Thermal correlation of the spin-½ XY ferromagnet on the hyperkagome lattice at T = 5

The infinite hyperkagome lattice has sites A to F in each cell (x,y,z). The bonds are A–B(1,0,0), A–C, A–D, A–F(0,0,−1), B–C, B–E, B–F(−1,0,−1), C–D, C–E, D–E(0,−1,0), D–F, E–F(0,1,0) and their translates, where a bare letter means cell 0. Each site has Pauli matrices X, Y, Z, and H is the sum of −XᵢXⱼ − YᵢYⱼ over bonds. Bound ⟨X₁X₂⟩, where spin 1 is on A and spin 2 is on B(1,0,0), in any equilibrium state at temperature T = 5 that has all of H's symmetries.

Bounds are rounded outwards (lower ones down, upper ones up), unless marked "about". Gaps come from the printed numbers.

In equilibrium no local operator a can lower the free energy, which gives the energy–entropy balance ⟨a†[H,a]⟩/T ≥ ⟨a†a⟩ ln(⟨a†a⟩/⟨aa†⟩). The right side is convex, and so at least its tangent (1 + t)⟨a†a⟩ − c⟨aa†⟩ whenever c ≥ eᵗ.

Number the nearby sites 3 = C, 4 = D, 5 = F(0,0,−1), 6 = C(1,0,0), 7 = E(1,0,0). Then [H, X₁] = 2iZ₁Y₂ + 2iZ₁Y₃ + 2iZ₁Y₄ + 2iZ₁Y₅ and [H, Z₁] = 2iY₁X₂ − 2iX₁Y₂ + 2iY₁X₃ − 2iX₁Y₃ + 2iY₁X₄ − 2iX₁Y₄ + 2iY₁X₅ − 2iX₁Y₅, and so on. Symmetry, with complex conjugation, reduces the averages needed below to m₁ = ⟨X₁X₂⟩, m₂ = ⟨Z₁Z₂⟩, m₃ = ⟨X₂X₃⟩ and m₄ = ⟨X₂X₄⟩. Each inequality is scaled to whole numbers.

For a lower bound:
a = X₁X₂ + Y₁Y₂ − Z₁Z₂ has ⟨a†a⟩ = 3 + 4m₁ − 2m₂, ⟨aa†⟩ = 3 + 4m₁ − 2m₂ and ⟨a†[H,a]⟩ = 64m₁ + 16m₃ + 16m₄, and with t = 0, c = 1 gives 4m₁ + m₃ + m₄ ≥ 0.
a = X₂ + X₁ − iY₁Z₂ − iZ₁Y₂ has ⟨a†a⟩ = 4 + 4m₂, ⟨aa†⟩ = 4 + 8m₁ − 4m₂ and ⟨a†[H,a]⟩ = −8 + 48m₁ − 8m₂, and with t = −1/8, c = 23/26 gives −203 + 2168m₁ − 1123m₂ ≥ 0.
a = Z₂ − iX₁Y₂ + iY₁X₂ − Z₁ has ⟨a†a⟩ = 4 − 8m₁ − 4m₂, ⟨aa†⟩ = 4 + 8m₁ − 4m₂ and ⟨a†[H,a]⟩ = −16 + 64m₁ + 16m₂ − 16m₃ − 16m₄, and with t = −1/4, c = 11/14 gives −107 + 878m₁ + 107m₂ − 112m₃ − 112m₄ ≥ 0.
Added with weights 1001, 1, 9, these make −1166 + 14074m₁ − 160m₂ − 7m₃ − 7m₄ ≥ 0. As no m exceeds 1 in size, m₁ ≥ 16/227, about 0.070.

For an upper bound:
a = X₁X₂ + Y₁Y₂ + Z₁Z₂ has ⟨a†a⟩ = 3 − 4m₁ − 2m₂, ⟨aa†⟩ = 3 − 4m₁ − 2m₂ and ⟨a†[H,a]⟩ = 32m₁ − 16m₃ − 16m₄, and with t = 0, c = 1 gives 2m₁ − m₃ − m₄ ≥ 0.
a = Z₂ + iX₁Y₂ − iY₁X₂ − Z₁ has ⟨a†a⟩ = 4 + 8m₁ − 4m₂, ⟨aa†⟩ = 4 − 8m₁ − 4m₂ and ⟨a†[H,a]⟩ = 16 + 96m₁ − 16m₂ + 16m₃ + 16m₄, and with t = 2, c = 15/2 gives 53 − 162m₁ − 53m₂ + 8m₃ + 8m₄ ≥ 0.
The positive operator (1 + Z₂Z₅)(1 + Z₁Z₅) gives 1 + 3m₂ ≥ 0.
Added with weights 8, 1, 17, these make 70 − 146m₁ − 2m₂ ≥ 0. As no m exceeds 1 in size, m₁ ≤ 36/73, about 0.493.

Imposing this for every a on k connected sites, at 12 equally spaced t up to ±1.375, with stationarity and positive density matrices on k + 1 sites, is a semidefinite program. Gaps are relative to a 14-site cluster's uncertified 0.21.
k | shapes of k sites | unknown averages | m₁ ≥ | m₁ ≤ | gap | time
1 | 1 | 2 | −0.003 | 1.000 | 478% | 0.1 s
2 | 1 | 6 | 0.082 | 0.508 | 203% | 0.1 s
3 | 3 | 52 | 0.123 | 0.409 | 136% | 2 s
The short upper bound above beats the row k = 2, whose grid lacks its t = 0 and 2.

At k = 3, the range is [−0.334, 0.624] without the balance inequalities, [0.123, 0.624] with only the negative t, [0.097, 0.410] with only the positive t, and [0.119, 0.468] with four t up to ±1.125. Leaving out stationarity gives [0.123, 0.410]. At other temperatures, with the t spaced to suit, it is [0.045, 0.062] at T = 20, [0.078, 0.153] at T = 10, [0.166, 0.624] at T = 5/2 and [0.193, 0.624] at T = 5/4.